LiHe⁴⁺ at a bond length of 0.8 in a magnetic field of 6: bounding the mean distance from the nucleus of charge 2 from both sides by a moment bootstrap

An electron moves around two fixed nuclei on the z axis: A, of charge 3, at z = −0.4, and B, of charge 2, at z = 0.4. Its distances are a from A, b from B and ρ from the axis. A magnetic field of strength 6 is parallel to z. In the symmetric gauge, and with spin left out, it adds 6²/8 times the squared distance from the axis. E is the lowest level with angular momentum 0 about the z axis. In atomic units, without the constant Coulomb energy between A and B,
  H = −∇²/2 + V, with V = −3/a − 2/b + 9ρ²/2.
Take it as known from a trial state that E ≤ −6.51167. The trial state's other means are not bounds, however. The task is to bound the mean distance from the nucleus of charge 2 in the exact state, without a basis set.

Use the prolate spheroidal coordinates λ = 5(a + b)/4 and μ = 5(a − b)/4, and let p = λ² − μ², so that λ ≥ 1, −1 ≤ μ ≤ 1 and V = 18(1 − μ²)(λ² − 1)/25 − 25λ/(2p) + 5μ/(2p). The lowest state is unique and has no nodes, so it is a function of λ and μ. With Δ = ∇²,
  |∇λ|² = 25(λ² − 1)/(4p), |∇μ|² = 25(1 − μ²)/(4p), ∇λ·∇μ = 0, Δλ = 25λ/(2p), Δμ = −25μ/(2p).
The quantity to bound is the mean of O = 2λ/5 − 2μ/5. In the trial state, which comes from a large variational calculation, this mean is about 0.77 (computed).

Let ψ be the lowest state, ⟨X⟩ the mean of X with weight |ψ|², and g = ∇ ln ψ. For any function f, ⟨f(H − E)⟩ = 0, which after integrating by parts reads
  ⟨f|g|²/2 + f(V − E) − Δf/4⟩ = 0.
For any vector field Y, integrating by parts gives
  ⟨Y·g + div Y/2⟩ = 0,
where div(h∇v) = ∇h·∇v + hΔv. Here Y and ∇f must stay bounded near the charges, have no jumps, and grow at most like a power, so that no boundary term is left. The bootstrap keeps a few of these identities, forgets that they come from a wave function, and allows any probability distribution of the configuration and of g that satisfies them. The bound is the most extreme mean of any allowed distribution. An identity that this distribution already satisfies can't improve it alone. One that it violates may not either, if other distributions tie with it. To prove a bound, add the identities with multipliers, so that f and Y become sums. Completing the square in g gives
  ⟨f(V − E) − Δf/4 + div Y/2 − |Y|²/(2f)⟩ ≤ 0, provided that f ≥ 0.
As f ≥ 0, this stays true with E raised to −6.51167. Call the function in these brackets U. Then if O + U ≥ C everywhere, ⟨O⟩ ≥ C, and if O − U ≤ C everywhere, ⟨O⟩ ≤ C. “Proved” means that this was verified rigorously for all configurations by Bernstein subdivision. Proved bounds are rounded outwards. Limits are for ε → 0⁺, and a vanishing probability can still add to a mean that is large there. The distributions are rounded, so they meet even the kept identities only to within about 3% of their terms.

Each round scans a list of 26 simple identities for single additions, taking each f with its matching Y. It also looks for groups, by adding all the identities up to some degree and, if they gain, dropping the least useful in turn. It sets aside additions that gain too little, are numerically doubtful, or would bring more than 6 new identities or 14 in all. Of the rest it keeps the one with the largest estimate of ln(old gap/new gap)/(n + 1), even if another has a better bound. Here n is the number of identities added, and the gap is to the trial state's mean of O. Any other additions shown are picked afterwards, and only if their bounds are worse and don't nearly tie. The tests on the distributions also come afterwards, and play no part in the choice.

First the lower bound. Start with (1) and (2):
  (1) f = 1: ⟨|g|²⟩/2 + 18⟨(1 − μ²)(λ² − 1)⟩/25 − 25⟨λ/p⟩/2 + 5⟨μ/p⟩/2 − E = 0.
  (2) Y = ∇λ: ⟨∇λ·g⟩ + 25⟨λ/p⟩/4 = 0.
With f = 0.008 and Y = 0.02∇λ, ⟨O⟩ ≥ 0.08 is proved.
The allowed distribution with the smallest ⟨O⟩ is about this one (computed), which no wave function has:
  probability 1 at λ = 1.22, μ = 1 (on the axis, 0.088 from B), with g = −2.5∇λ

Round 1. Some of the candidate identities, tested on this distribution with E = −6.51167:
  (3) f = λ: ⟨λ|g|²⟩/2 − 25⟨λ/p⟩/8 − 25⟨λ²/p⟩/2 + 18⟨λ(1 − μ²)(λ² − 1)⟩/25 + 5⟨λμ/p⟩/2 − E⟨λ⟩ = 0.
    Here the left side is 23.8 − 7.8 − 38.1 + 0 + 6.2 + 7.9 ≈ −8.0.
  (4) Y = λ∇λ: ⟨λ∇λ·g⟩ + 75⟨λ²/p⟩/8 − 25⟨1/p⟩/8 = 0.
    Here the left side is −19.1 + 28.6 − 6.4 ≈ 3.1.
  (5) Y = ∇μ: ⟨∇μ·g⟩ − 25⟨μ/p⟩/4 = 0.
    Here the left side is 0 − 12.8 ≈ −12.8.
  (6) Y = μ∇μ: ⟨μ∇μ·g⟩ + 25⟨1/p⟩/8 − 75⟨μ²/p⟩/8 = 0.
    Here the left side is 0 + 6.4 − 19.2 ≈ −12.8.
  (7) f = μ²: ⟨μ²|g|²⟩/2 − 25⟨(1 − μ²)/p⟩/8 + 25⟨μ²/p⟩/4 − 25⟨λμ²/p⟩/2 + 5⟨μ³/p⟩/2 + 18⟨μ²(1 − μ²)(λ² − 1)⟩/25 − E⟨μ²⟩ = 0.
    Here the left side is 19.5 + 0 + 12.8 − 31.2 + 5.1 + 0 + 6.5 ≈ 12.7.
  (8) Y = μ²∇λ: ⟨μ²∇λ·g⟩ + 25⟨λμ²/p⟩/4 = 0.
    Here the left side is −15.6 + 15.6 ≈ 0.0.
Adding identities to those kept so far would give (computed):
  (3) and (4): ⟨O⟩ ≥ 0.12
  (5): ⟨O⟩ ≥ 0.12
  (6): ⟨O⟩ ≥ 0.43
  (7) and (8): ⟨O⟩ ≥ 0.32
Keep (6). With f = 0.194 and Y = 0.3∇λ − 0.2μ∇μ, ⟨O⟩ ≥ 0.42 is proved.
The allowed distribution with the smallest ⟨O⟩ is about this one (computed), which no wave function has:
  probability 0.41 at λ = 2, μ = 1 (on the axis, 0.40 from B), with g = −1.55∇λ + 1.03∇μ
  probability 0.36 at λ = 1.36, μ = 0.54 (0.33 from B), with g = −1.55∇λ + 0.557∇μ
  probability 0.23 at λ = 1.01, μ = −0.59 (0.17 from A), with g = −1.55∇λ − 0.608∇μ

Round 2. Some of the candidate identities, tested on this distribution with E = −6.51167:
  (9) f = μ: ⟨μ|g|²⟩/2 + 25⟨μ/p⟩/8 − 25⟨λμ/p⟩/2 + 5⟨μ²/p⟩/2 + 18⟨μ(1 − μ²)(λ² − 1)⟩/25 − E⟨μ⟩ = 0.
    Here the left side is 3.78 + 0.19 − 2.99 + 0.81 + 0.08 + 3.05 ≈ 4.92.
  (10) Y = λ∇μ: ⟨λ∇μ·g⟩ − 25⟨λμ/p⟩/4 = 0.
    Here the left side is −0.08 − 1.49 ≈ −1.57.
Adding identities to those kept so far would give (computed):
  (9): ⟨O⟩ ≥ 0.52
  (10): ⟨O⟩ ≥ 0.44
Keep (9). With f = 0.193 + 0.03μ and Y = 0.3∇λ − 0.16μ∇μ, ⟨O⟩ ≥ 0.51 is proved.

Round 3. Some of the candidate identities:
  (11) Y = μ∇λ: ⟨μ∇λ·g⟩ + 25⟨λμ/p⟩/4 = 0.
  (12) Y = μ²∇μ: ⟨μ²∇μ·g⟩ + 25⟨μ/p⟩/4 − 25⟨μ³/p⟩/2 = 0.
  (13) f = λ²: ⟨λ²|g|²⟩/2 − 25⟨(λ² − 1)/p⟩/8 − 25⟨λ²/p⟩/4 − 25⟨λ³/p⟩/2 + 18⟨λ²(1 − μ²)(λ² − 1)⟩/25 + 5⟨λ²μ/p⟩/2 − E⟨λ²⟩ = 0.
  (14) Y = λμ∇μ: ⟨λμ∇μ·g⟩ + 25⟨λ/p⟩/8 − 75⟨λμ²/p⟩/8 = 0.
Adding identities to those kept so far would give (computed):
  (11): ⟨O⟩ ≥ 0.533
  (5): no gain (meaning under about 1% of what is left to gain)
  (14): no gain
  (3) and (4): ⟨O⟩ ≥ 0.545
  (3), (5), (7), (10), (12) and (13): ⟨O⟩ ≥ 0.673
Keep (3), (5), (7), (10), (12) and (13). Leaving one of them out would give, for example (computed):
  (3), (5), (7), (10) and (12) alone: ⟨O⟩ ≥ 0.551
  (3), (5), (7), (10) and (13) alone: ⟨O⟩ ≥ 0.664
With f = 0.342 − 0.083λ + 0.021μ + 0.01λ² + 0.06μ² and Y = 0.399∇λ + (0.206 − 0.12λ − 0.16μ + 0.014μ²)∇μ, ⟨O⟩ ≥ 0.669 is proved.
The allowed distribution with the smallest ⟨O⟩ is about this one (computed), which no wave function has:
  probability 0.506 at λ = 1.4, μ = 0.13 (0.51 from B), with g = −1.6∇λ − 0.07∇μ
  probability 0.23 at λ = 1.14, μ = −0.46 (0.27 from A), with g = −1.51∇λ − 0.553∇μ
  probability 0.17 at λ = 2.5, μ = −1 (on the axis, 0.60 from A), with g = −1.69∇λ − 0.34∇μ
  probability 0.06 at λ = 2.1, μ = 1 (on the axis, 0.44 from B), with g = −1.36∇λ + 0.656∇μ
  probability 0.028 at λ = 1.2, μ = 1 (on the axis, 0.080 from B), with g = −1.18∇λ + 0.25∇μ
  probability 0.006 at λ = 1.03, μ = −1 (on the axis, 0.012 from A), with g = −1.3∇λ − 0.838∇μ

Round 4. Some of the candidate identities, tested on this distribution with E = −6.51167:
  (11) as above.
    Here the left side is 1.08 − 0.83 ≈ 0.25.
  (15) Y = λμ∇λ: ⟨λμ∇λ·g⟩ + 75⟨λ²μ/p⟩/8 − 25⟨μ/p⟩/8 = 0.
    Here the left side is 3.08 − 1.85 + 0.35 ≈ 1.58.
  (16) Y = λ²∇μ: ⟨λ²∇μ·g⟩ − 25⟨λ²μ/p⟩/4 = 0.
    Here the left side is −0.97 + 1.24 ≈ 0.27.
  (8) as above.
    Here the left side is −2.73 + 2.21 ≈ −0.52.
  (4) as above.
    Here the left side is −10.0 + 11.8 − 2.1 ≈ −0.3.
Adding identities to those kept so far would give (computed):
  (11): ⟨O⟩ ≥ 0.685
  (15): ⟨O⟩ ≥ 0.682
  (16): ⟨O⟩ ≥ 0.678
  (8) and (11): ⟨O⟩ ≥ 0.702
  (8): ⟨O⟩ ≥ 0.679
  (4): ⟨O⟩ ≥ 0.685
Keep (8) and (11). With f = 0.394 − 0.084λ + 0.115μ + 0.01λ² + 0.04μ² and Y = (0.484 + 0.14μ − 0.05μ²)∇λ + (0.364 − 0.19λ − 0.175μ − 0.066μ²)∇μ, ⟨O⟩ ≥ 0.699 is proved.

Now the upper bound. Start with (1) and (2).
No bound is found with these alone, so the search first adds (3) and (6).
With f = 0.009 + 0.062λ and Y = 0.13∇λ − 0.17μ∇μ, ⟨O⟩ ≤ 1.22 is proved.
The allowed distribution with the largest ⟨O⟩ is about this one (computed), which no wave function has:
  probability 0.63 at λ = 2.68, μ = −1 (on the axis, 0.67 from A), with g = −0.742∇λ − 0.971∇μ
  probability 0.37 at λ = 1.21, μ = −0.69 (0.21 from A), with g = −1.55∇λ − 1.4∇μ

Round 1. Some of the candidate identities, tested on this distribution with E = −6.51167:
  (16) as above.
    Here the left side is −2.51 + 6.94 ≈ 4.43.
  (11) as above.
    Here the left side is 4.08 − 3.66 ≈ 0.42.
  (5) as above.
    Here the left side is −1.72 + 2.25 ≈ 0.53.
Adding identities to those kept so far would give (computed):
  (16): ⟨O⟩ ≤ 1.08
  (11): ⟨O⟩ ≤ 1.19
  (5): ⟨O⟩ ≤ 1.17
Keep (16). With f = 0.062λ − 0.02 and Y = 0.09∇λ + (0.04λ² − 0.05μ)∇μ, ⟨O⟩ ≤ 1.09 is proved.
The allowed distribution with the largest ⟨O⟩ is about this one (computed), which no wave function has:
  probability 0.9998 at λ = 1.56, μ = −0.77 (0.32 from A), with g = −1.17∇λ − 1.77∇μ
  probability 0.0002 at λ = 2000, μ = −1 (on the axis, 800 from A), with g = −0.00073∇λ − 1290∇μ
  probability 0.17ε at λ = 1 + ε, μ = 1 (at B), with g = −2.14∇λ + 0.24∇μ

Round 2. Some of the candidate identities, tested on this distribution with E = −6.51167:
  (5) as above.
    Here the left side is −2.45 + 2.08 ≈ −0.37.
  (10) as above.
    Here the left side is −3.82 + 3.55 ≈ −0.27.
  (9) as above.
    Here the left side is −4.23 − 1.04 + 7.09 + 1.02 − 0.32 − 5.01 ≈ −2.49.
  (4) as above.
    Here the left side is −8.9 + 13.2 − 2.0 ≈ 2.3.
  (13) as above.
    Here the left side is 10 − 2 − 9 − 30 + 1 − 2 + 5230 ≈ 5200.
  (17) Y = λ²∇λ: ⟨λ²∇λ·g⟩ + 25⟨λ³/p⟩/2 − 25⟨λ/p⟩/4 = 0.
    Here the left side is −17.5 + 31.8 − 5.8 ≈ 8.5.
  (11) as above.
    Here the left side is 4.38 − 3.55 ≈ 0.83.
  (12) as above.
    Here the left side is −1.45 − 2.08 + 2.04 ≈ −1.49.
Adding identities to those kept so far would give (computed):
  (5): ⟨O⟩ ≤ 1.07
  (10): ⟨O⟩ ≤ 1.07
  (13) and (17): ⟨O⟩ ≤ 1.00
  (4), (9) and (11): ⟨O⟩ ≤ 0.95
  (12): ⟨O⟩ ≤ 1.03
Keep (4), (9) and (11). Leaving one of them out would give, for example (computed):
  (4) and (9) alone: ⟨O⟩ ≤ 0.97
  (9) and (11) alone: ⟨O⟩ ≤ 1.01
With f = −0.008 + 0.095λ − 0.08μ and Y = (0.08 + 0.08λ − 0.1μ)∇λ + (0.065λ² − 0.115μ)∇μ, ⟨O⟩ ≤ 0.954 is proved.
The allowed distribution with the largest ⟨O⟩ is about this one (computed), which no wave function has:
  probability 0.894 at λ = 1.41, μ = −0.72 (0.28 from A), with g = −1.44∇λ − 1.16∇μ
  probability 0.088 at λ = 6.3, μ = 1 (on the axis, 2.1 from B), with g = −0.95∇λ − 4.83∇μ
  probability 0.018 at λ = 1.046, μ = 0.967 (0.032 from B), with g = −4.78∇λ + 2.86∇μ

Round 3. Some of the candidate identities, tested on this distribution with E = −6.51167:
  (5) as above.
    Here the left side is −1.99 + 2.04 ≈ 0.05.
  (10) as above.
    Here the left side is −2.86 + 3.05 ≈ 0.19.
  (7) as above.
    Here the left side is 3.79 − 0.94 + 2.65 − 7.12 − 0.31 + 0.16 + 3.70 ≈ 1.93.
  (18) f = λμ: ⟨λμ|g|²⟩/2 − 25⟨λ²μ/p⟩/2 + 5⟨λμ²/p⟩/2 + 18⟨λμ(1 − μ²)(λ² − 1)⟩/25 − E⟨λμ⟩ = 0.
    Here the left side is −2.68 + 8.26 + 1.42 − 0.31 − 2.18 ≈ 4.51.
  (13) as above.
    Here the left side is 21.1 − 2.2 − 8.9 − 30.0 + 0.6 − 1.7 + 34.4 ≈ 13.3.
  (14) as above.
    Here the left side is 2.29 + 3.10 − 5.34 ≈ 0.05.
Adding identities to those kept so far would give (computed):
  (5): no gain
  (5), (7), (10), (13) and (18): ⟨O⟩ ≤ 0.854
  (14): ⟨O⟩ ≤ 0.943
Keep (5), (7), (10), (13) and (18). Leaving one of them out would give, for example (computed):
  (5), (7), (10) and (18) alone: ⟨O⟩ ≤ 0.906
  (5), (7), (10) and (13) alone: ⟨O⟩ ≤ 0.875
With f = 0.0244 + 0.058λ − 0.15μ + 0.009λ² + 0.04λμ + 0.023μ² and Y = (0.09 + 0.08λ − 0.1μ)∇λ + (0.35 − 0.5λ − 0.135μ + 0.228λ²)∇μ, ⟨O⟩ ≤ 0.858 is proved.
One more round was tried, but did not end in a better proved bound.

Together, 0.699 ≤ ⟨O⟩ ≤ 0.858.